A Delsarte–Yudin test of the axes through a regular simplex with 8 vertices as a ground state of 1/r² on ℝP⁶

N = 8 undirected axes in ℝ⁷ act as classical particles. Two at an angle θ have the distance r = sin θ. The energy E sums 1/r² over all 28 pairs, and E₀ is its minimum. The candidate is the axes through the vectors in ℝ⁸ with 1 entry 7 and 7 entries −1, normalized, in the hyperplane of zero sum.

Bounds are rounded outwards (lower ones down, upper ones up).

Each has squared length 56. Moving j of the positive entries, in C(1, j) C(7, j) ways, lowers the dot product by 64j, so the inner product of the unit vectors is 1 − (8/7)j. For axes these inner products are squared.

With t = cos²θ, a pair has f(t) = 1/(1 − t). The zonal polynomials of ℝP⁶ are P₁ = (7t − 1)/6, P₂ = (33t² − 18t + 1)/16, P₃ = (143t³ − 143t² + 33t − 1)/32, … Decimals are calculated from unrounded values, and then rounded.
t | partners n | f | P₁ | P₂ | P₃
1/49 | 7 | 49/48 | −1/7 | 97/2401 | −1415/117649
So E/N = ½ Σ n f = 343/96. The candidate's structure factors S_k = 1 + Σ n P_k are S₁ = 0, S₂ = 440/343, S₃ = 15392/16807, so it's a 1-design. Any configuration's S_k are sums of squares, and for h = Σ c_k P_k,
2E/N = 8c₀ − h(1) + Σ n (f − h) + Σ_(k≥1) c_k S_k.
A bound needs h ≤ f and c₁, c₂, … ≥ 0.

Equality needs h to touch f at the candidate's value of t, tangentially. That takes degree 1, which the design's strength covers. At t = 1/49, f = 49/48 and f′ = 2401/2304, so the tangent is h = 147/128 + (343/384) P₁. The slack f − h = (2401/2304)(t − 1/49)²/(1 − t) is nonnegative on [0, 1).

Hence E₀/N ≥ (8c₀ − h(1))/2 = (8 × 147/128 − 49/24)/2. Both slack sums vanish exactly on the candidate, so it is a ground state, and 3.572916 ≤ E₀/N ≤ 3.572917. Newton's products have no negative coefficient on P₁, P₂, …, so the proof works for every f with nonnegative derivatives: the candidate is universally optimal in Cohn and Kumar's sense.